Certified correlations of a spin-½ Heisenberg strip with six sites, one triangle and one pendant spin per cell

Each cell n ∈ ℤ has spins aₙ, bₙ, cₙ, dₙ, fₙ and gₙ of length ½ (ħ = 1), and

H = Σₙ [aₙ·bₙ + bₙ·cₙ + aₙ·cₙ + bₙ·dₙ + cₙ·fₙ + gₙ·aₙ₊₁ + 1.5 fₙ·gₙ].

Bound the mean of O = dₙ·gₙ, averaged over n, in every ground state, and then other correlations.

Bounds, including those on probabilities, are rounded outwards (lower ones down, upper ones up). Widths and probabilities come from the printed bounds.

The spectrum of O runs from −0.75 to 0.25. A matrix-product state of bond dimension χ = 48 has energy at most U = −2.8521 per cell. A ground state of H is a trial state for H + tΣₙO, so if that operator's energy is at least L(t), then t⟨O⟩ ≥ L(t) − U.

For t = 1, that operator is the sum of the translates of

K = a₁·b₁ + b₁·c₁ + a₁·c₁ + b₁·d₁ + c₁·f₁ + g₁·a₂ + 1.5 f₁·g₁ + d₁·g₁.

The sectors of K begin at −3.0823 for total spin ½, −2.370 for 3/2, −0.445 for 5/2 and 2.125 for 7/2. So ⟨O⟩ ≥ (−3.083 + 2.8521)/1 ≥ −0.231.

For t = −2, take

K = a₁·b₁ + b₁·c₁ + a₁·c₁ + b₁·d₁ + c₁·f₁ + g₁·a₂ + 1.5 f₁·g₁ − 2 d₁·g₁.

The sectors of K begin at −3.195 for total spin ½, −2.567 for 3/2, −0.940 for 5/2 and 1.375 for 7/2. So ⟨O⟩ ≤ (−3.195 + 2.8521)/(−2) ≤ 0.172.

Averaged over translations, any state's density matrix on the consecutive sites b₁, c₁, d₁, f₁, g₁, a₂, b₂, c₂, d₂, f₂, g₂ (written b₁…g₂) has equal marginals on its first and last five spins. Minimizing the energy over all such matrices, at round values of t picked with hindsight from the optimization below, gives:

t | L(t) | ⟨O⟩
−2 | −3.147 | ≤ 0.148
−1 | −2.978 | ≤ 0.126
−0.5 | −2.921 | ≤ 0.138
0.2 | −2.8953 | ≥ −0.216
0.5 | −2.916 | ≥ −0.128
1 | −3.007 | ≥ −0.155

With t optimized for each side, and shown rounded, the interval closes as follows. Each row rests on separate certificates, which are not printed. Widths are fractions of the operator's spectral range.

best cluster tried of each length, by L(0) | L(0) | best t (lower, upper) | ⟨O⟩ | width | time
a₁…a₂ | −2.965 | 0.92, −1.68 | −0.230 to 0.171 | 40% | 0.4 s
g₁…a₃ | −2.959 | 0.877, −1.67 | −0.209 to 0.171 | 38% | 0.1 s
f₁…a₃ | −2.906 | 0.619, −0.983 | −0.155 to 0.148 | 30% | 0.2 s
g₁…c₃ | −2.901 | 0.60, −0.95 | −0.131 to 0.137 | 27% | 0.5 s
b₁…g₂ | −2.894 | 0.566, −0.83 | −0.126 to 0.125 | 25% | 3 s

Without any U, b₁…g₂ allows −0.75 to 0.25; with U = −1.49999 (χ = 1), −0.75 to 0.25; with U = −2.523 (χ = 2), −0.437 to 0.248; with U = −2.815 (χ = 4), −0.182 to 0.160; with U = −2.8468 (χ = 8), −0.135 to 0.131.

The same method bounds other means. The last two columns, from the density matrix that gives L(0) and from the trial state, are uncertified.

operator | spectral range | proved on b₁…g₂ | width | at L(0) | trial state
aₙ·bₙ | 1 | −0.261 to 0.096 | 36% | −0.070 | −0.064
aₙ·cₙ | 1 | −0.656 to −0.192 | 46% | −0.462 | −0.496
bₙ·dₙ | 1 | −0.75 to −0.615 | 14% | −0.718 | −0.718
cₙ·fₙ | 1 | −0.549 to −0.188 | 36% | −0.379 | −0.323
fₙ·gₙ | 1 | −0.672 to −0.377 | 30% | −0.543 | −0.576
cₙ·dₙ | 1 | −0.121 to 0.181 | 30% | 0.054 | 0.049
dₙ·fₙ | 1 | −0.193 to 0.078 | 27% | −0.047 | −0.035
dₙ·gₙ | 1 | −0.126 to 0.125 | 25% | 0.011 | 0.009
fₙ·aₙ₊₁ | 1 | 0.113 to 0.241 | 13% | 0.198 | 0.179

These averages over n have consequences. The spins bₙ and dₙ are entangled for at least some n, as −0.615 < −0.25, the limit for separable states, and form a singlet with mean probability 86.5 to 100.0%. The spins fₙ and gₙ are entangled for at least some n, as −0.377 < −0.25, and form a singlet with mean probability 62.7 to 92.2%. The signs of ⟨aₙ·bₙ⟩, ⟨cₙ·dₙ⟩, ⟨dₙ·fₙ⟩ and ⟨dₙ·gₙ⟩ stay open.